Quantum free energy of a crystal with the kagome structure at T = 1/2

An infinite planar crystal has lattice vectors (2, 0) and (0, 2) along two unit axes at 60°, with A of mass 1 at (0, 0), (1, 0), (0, 1). Each pair along a unit vector n has energy ½κ(n·(u − u′))² in its in-plane displacements, with κ = 2 at distance 1 and κ = 1 at distance √3. With ħ and Boltzmann's constant 1, bound W, the excess of the quantum over the classical free energy per mode.

Bounds are rounded outwards (lower ones down, upper ones up), and the gaps between them come from the printed numbers.

W is the mean of g = T ln(sinh y/y), y = √x, over the eigenvalues x = ω² of D, the matrix of force constants. As a sum of T ln(1 + x/ν²) over Matsubara frequencies ν, g(x) has derivatives of alternating sign. Since (a − b)² ≤ 2a² + 2b² for each spring, x is at most twice the highest ω² of one atom with the rest clamped, so x ≤ 14.

Each site has four springs of 2 and four springs of 1, so its own block of D has eigenvalues 5, 7 and it adds to tr D² 5² + 7² + 4×4 + 4×1 = 94.

For k = 0, 1, …, the moments mₖ = ⟨xᵏ⟩ begin 1, 6, 47, 1665/4, 3946, 78057/2, 12716041/32, 66127311/16. The means of (14 − x)xᵏ begin 8, 37, 967/4, 3763/2, 32431/2, 4768727/32.

A Gauss, Radau or Lobatto rule replaces the spectrum by a few weighted nodes with the same moments up to order K, fixing none, one or both ends of x's range as nodes. The others are the roots of a polynomial that is orthogonal under the weight which vanishes at those ends. The rule integrates a Hermite interpolant of g, whose remainder has one sign, so rules with a node at 0 give lower bounds and the others upper bounds.
K = 1: Lobatto gives (4/7) g(0) + (3/7) g(14), so W ≥ 0.370.
   Gauss gives g(6), so W ≤ 0.427.
K = 2: Radau gives (11/47) g(0) + (36/47) g(47/6), so W ≥ 0.4108.
   Radau gives (64/75) g(37/8) + (11/75) g(14) ≈ 0.2893 + 0.1268, so W ≤ 0.4161.
K = 3: Lobatto gives 0.1669 g(0) + 0.758466 g(967/148) + (577/7735) g(14) ≈ 0 + 0.348305 + 0.064467, so W ≥ 0.41277.
   Gauss, from the roots of 44x² − 537x + 1154, gives 0.51541 g(2.7841) + 0.4846 g(9.420) ≈ 0.11011 + 0.30348, so W ≤ 0.41359.
K = 4: Radau, from the roots of 4616x² − 65796x + 195167, gives 0.08886 g(0) + 0.540162 g(4.20927) + 0.370976 g(10.0446) ≈ 0 + 0.168315 + 0.245009, so W ≥ 0.41332.
   Radau, from the roots of 9040x² − 97716x + 178759, gives 0.42986 g(2.3328) + 0.5404 g(8.476) + 0.02977 g(14) ≈ 0.07789 + 0.30982 + 0.02573, so W ≤ 0.41344.
K = 5: Lobatto, from the roots of 178759x² − 2321934x + 6080878, gives 0.06990 g(0) + 0.484061 g(3.63757) + 0.43142 g(9.3516) + 0.0146233 g(14) ≈ 0 + 0.1321827 + 0.2685391 + 0.0126376, so W ≥ 0.413359.
   Gauss, from the roots of 23124x³ − 419224x² + 2071428x − 2350405, gives 0.2785435 g(1.616197) + 0.4492739 g(5.958595) + 0.27218261 g(10.554598) ≈ 0.0356792 + 0.1904581 + 0.1872409, so W ≤ 0.413379.

Gaps are relative to the last row's midpoint, W ≈ 0.413.
K | W ≥ | W ≤ | gap/W
6 | 0.4133708 | 0.4133739 | 0.00075%
7 | 0.41337175 | 0.41337230 | 0.00013%
8 | 0.413372095 | 0.413372181 | 2.1×10⁻⁵%
These rules and 18 exact moments took 0.2 s. The Wigner–Kirkwood series begins 1/2 − 47/360 + 37/504 − 1973/37800 ≈ 0.3907. Over a range of T, K = 8 gives:
T | W ≥ | W ≤
2 | 0.123028 | 0.123029
1 | 0.235634 | 0.235635
1/2 | 0.413372 | 0.413373
1/4 | 0.623151 | 0.623180
1/8 | 0.80762 | 0.80812

The derivatives of √x alternate too, so the K = 8 rules put the zero-point energy per mode at 1.1604 ≤ ⟨ω⟩/2 ≤ 1.1656.